Saturation field of competing exchange on the square-kagome lattice with the diameters of its octagons, J = (0.6, 1, −2, 1)

Spins 1/2 sit on the infinite square-kagome lattice with the diameters of its octagons. Its 2D cell has six sites (A1, A2, B1 to B4), and B3(0,1) is B3 shifted by (0,1) cells. Each cell's 16 bonds form four symmetry classes:
class 1, J₁ = 0.6: A1–B1, A1–B2, A1–B3(0,1), A1–B4(0,1), A2–B1, A2–B2(−1,0), A2–B3, A2–B4(−1,0) (making a connected net)
class 2, J₂ = 1: B1–B2, B1–B3, B2–B4, B3–B4 (making squares)
class 3, J₃ = −2: A1–A1(1,0), A2–A2(0,1) (diameters, making chains)
class 4, J₄ = 1: B1–B4(−1,1), B2–B3(1,1) (diameters, making dimers)
H = Σ J Sᵢ·Sⱼ − h Σ Sᶻᵢ counts each bond once, with ħ = 1. Bound h*, the least h at which the fully polarized state is a ground state.

Bounds are rounded outwards (lower ones down, upper ones up), and a tiny safety margin can shift even round values. Gaps come from the printed bounds.

Let p₁, p₂, p₃, p₄ average the singlet projector Π = 1/4 − S·S by class, and n average ν = 1/2 − Sᶻ. A cell's energy exceeds the polarized state's by −4.8 p₁ − 4p₂ + 4p₃ − 2p₄ + 6hn. Since 0 ≤ Πᵢⱼ ≤ νᵢ + νⱼ, and the antiferromagnetic couplings sum to 2.4 at A1 and 4.2 at B1, h* ≤ 4.2.

Give a magnon, or one flipped spin, the amplitudes u = 0, 0, −1, 1, 1, −1 on A1, A2, B1, B2, B3, B4, changing sign with each step along the second axis. A bond's Π is then (Δu)²/2, and by class Σ(Δu)² is 8 × 1² = 8, 4 × 2² = 16, 0 and 2 × 2² = 8. So h* ≥ (0.6 × 8 + 16 + 8)/(2 × 4) = 18/5 = 3.6.

A search for compact bound states of two, three or four magnons found none that beats one magnon.

Spread the coefficients of −4.8 p₁ − 4p₂ + 4p₃ − 2p₄ + 6hn over a cluster to make an operator W, perhaps with added terms whose weights cancel over equivalent places. If W ≥ 0, then summing its symmetry copies shows that no state lies below the polarized one, so h* ≤ h. Here is one of 11 clusters tried with tuned weights, the best trade-off of bound and simplicity in its size range:
I, a square with two of its twelve neighbours: A1, B1, B4(−1,1), A1(−1,0), B2, B3(−1,1)
The table has the best h at which a search by Newton's method certified each, to 0.001, with the number of free weights in brackets.
cluster | sites | equal weights | tuned weights | added pair terms | added three-site terms | gap relative to 3.600 | seconds
I | 6 | 4.031 | 3.601 (2) | 3.601 (4) | 3.601 (5) | 0.028% | 0.5

At h = 3.61, number the sites of I from 1 to 6 and share out these weights evenly:
Π, class 1, total −4.8: −2.4 over 1–2, 3–4; −2.4 over 1–5, 4–6
Π, class 2, total −4: −4 over 2–5, 3–6
Π, class 3, total 4: 4 over 1–4
Π, class 4, total −2: −2 over 2–3
ν, A sites, total 7.22: 7.22 over 1, 4
ν, B sites, total 14.44: 9.24 over 2, 3; 5.2 over 5, 6
With 1 to 6 flipped spins, W's lowest levels are 0.010, 0.73, 4.3, 8.0, 13, 22. Interval Cholesky factorization proves W ≥ 0.0099 outside the polarized state, where it vanishes, so h* ≤ 3.61. The table's 3.601 comes from a separate certificate at that h, with the weights tuned to seven decimals.

The best upper bound is the table's entry for I with tuned weights, whose certificate isn't printed. So 3.600 ≤ h* ≤ 3.601. The two sides are only 0.001 apart.